The hyperfine ground state of a colour centre with 18 nuclei

A spin 1, S₁, has H = Σ A S₁·I (model values, MHz) with 1 × ¹⁴N (I = 1, A = 60), 1 × ¹³C (I = 1/2, A = 24), 2 × ¹³C (I = 1/2, A = 20), 2 × ¹³C (I = 1/2, A = 12), 3 × ¹³C (I = 1/2, A = −1), 3 × ¹³C (I = 1/2, A = −5) and 6 × ¹³C (I = 1/2, A = −50). Bound the lowest energy E₀.

Bounds are rounded outwards (lower ones down, upper ones up), term by term in the sums for δ. Errors come from the printed bounds.

E₀ is at least the sum of the minima of H's parts, and for spins a ≤ b a dot product lies between −a(b+1) and ab. Nucleus by nucleus, E₀ ≥ −60×1×(1 + 1) − 24×(1/2)×(1 + 1) − 2×20×(1/2)×(1 + 1) − 2×12×(1/2)×(1 + 1) − 3×1×1×(1/2) − 3×5×1×(1/2) − 6×50×1×(1/2) = −367.

Call the groups' total spins S₂ to S₈. A star of bonds has no sign problem, so by Perron–Frobenius the ground state has each at its largest size, K = 1 for S₂, 1/2 for S₃, 2×1/2 = 1 for S₄, 2×1/2 = 1 for S₅, 3×1/2 = 3/2 for S₆, 3×1/2 = 3/2 for S₇ and 6×1/2 = 3 for S₈. Lieb–Mattis gives its total spin, S = |1 + 1/2 + 1 + 1 − 3/2 − 3/2 − 3 − 1| = 7/2. The collinear state gives E₀ ≤ −1×(60×1 + 24×1/2 + 20×1 + 12×1 + 1×3/2 + 5×3/2 + 50×3) = −263, and group by group E₀ ≥ −60×1×(1 + 1) − 24×(1/2)×(1 + 1) − 20×1×(1 + 1) − 12×1×(1 + 1) − 1×1×(3/2) − 5×1×(3/2) − 50×1×3 = −367.

Slice the couplings into nested layers, each with one coupling to a sum of spins S(…):
  36 S₁·S₂ ≥ −36×1×(1 + 1) = −72
  4 S₁·S(2,3) ≥ −4×1×(3/2 + 1) = −10
  8 S₁·S(2,3,4) ≥ −8×1×(5/2 + 1) = −28
  12 S₁·S(2,3,4,5) ≥ −12×1×(7/2 + 1) = −54
  −S₁·S₆ ≥ −1×1×(3/2) = −1.5
  −5 S₁·S₇ ≥ −5×1×(3/2) = −7.5
  −50 S₁·S₈ ≥ −50×1×3 = −150
So E₀ ≥ −323.

The negative couplings give at least −159, and the positive ones can be treated better. Split S₁ into 2 spins 1/2, and minimize each alone. For spin 1/2 and A > 0 the ground state has every group up and the central spin down, mixed with single flip-flops. Its energy is −ΣAK/2 − δ, where the secular equation reads δ = Σ A²K/(2ΣAK + 2δ − A). Here 2ΣAK = 208 and A²K = 60²×1 = 3600, 24²×1/2 = 288, 20²×1 = 400, 12²×1 = 144. The right side falls with δ, so upper and lower bounds alternate, starting from half the largest A:
  δ ≤ 30 gives δ ≥ 3600/208 + 288/244 + 400/248 + 144/256 ≥ 17.3 + 1.18 + 1.61 + 0.56 = 20.65
  δ ≥ 20.65 gives δ ≤ 3600/189.3 + 288/225.3 + 400/229.3 + 144/237.3 ≤ 19.02 + 1.28 + 1.75 + 0.61 = 22.66
  δ ≤ 22.66 gives δ ≥ 3600/193.32 + 288/229.32 + 400/233.32 + 144/241.32 ≥ 18.621 + 1.255 + 1.714 + 0.596 = 22.186
  δ ≥ 22.186 gives δ ≤ 3600/192.372 + 288/228.372 + 400/232.372 + 144/240.372 ≤ 18.714 + 1.262 + 1.722 + 0.6 = 22.298
So E₀ ≥ −159 − 2×(208/4 + 22.298) = −307.596.

From above, couple spins of sizes a and b to c (a ⊗ b → c), step by step. In a coupled state Sᵢ acts as gᵢS(X) (projection theorem), with g = 1 at first. Joining X to Y adds the energy G times the product S(X)·S(Y), where G = Σ A gᵢgⱼ over the bonds between them:
  Align S(1,8) to 4: g = 1/4 for spin 1 and 3/4 for spin 3, inner bonds −50×3 = −150.
  Align S(2,3,4,5) to 7/2: g = 1/7 for spin 1/2 and 2/7 for spin 1.
  Align S(6,7) to 3: g = 1/2.
  S(1,8) with S(2,3,4,5), 4 ⊗ 7/2 → 1/2: product (0.75 − 20 − 15.75)/2 = −17.5, G = 60×(1/4)×(2/7) + 24×(1/7)×(1/4) + 20×(1/4)×(2/7) + 12×(1/4)×(2/7) = 52/7, energy −130; g scales by (20 − 17.5)/0.75 = 10/3 and −7/3.
  S(1…5,8) with S(6,7), 1/2 ⊗ 3 → 7/2: product (15.75 − 0.75 − 12)/2 = 1.5, G = −1×(1/2)×(5/6) − 5×(1/2)×(5/6) = −2.5, energy −3.75.
So E₀ ≤ −150 − 130 − 3.75 = −283.75, with S = 7/2.

Diagonalizing 1295 states certifies −291.37 ≤ E₀ ≤ −291.36 MHz. Measured from the upper end, and relative to the 28.36 that it gains below the collinear state, the errors are 267% for nuclei, 267% for groups, 112% for layers, 57% for δ and 27% for the coupled state. At total Sᶻ = 7/2, ⟨Sᶻ⟩ ≈ 0.640 for S₁, −0.598 for S₂, −0.320 for S₃, −0.648 for S₄, −0.671 for S₅, 1.494 for S₆, 1.416 for S₇ and 2.189 for S₈, which add up to it apart from rounding.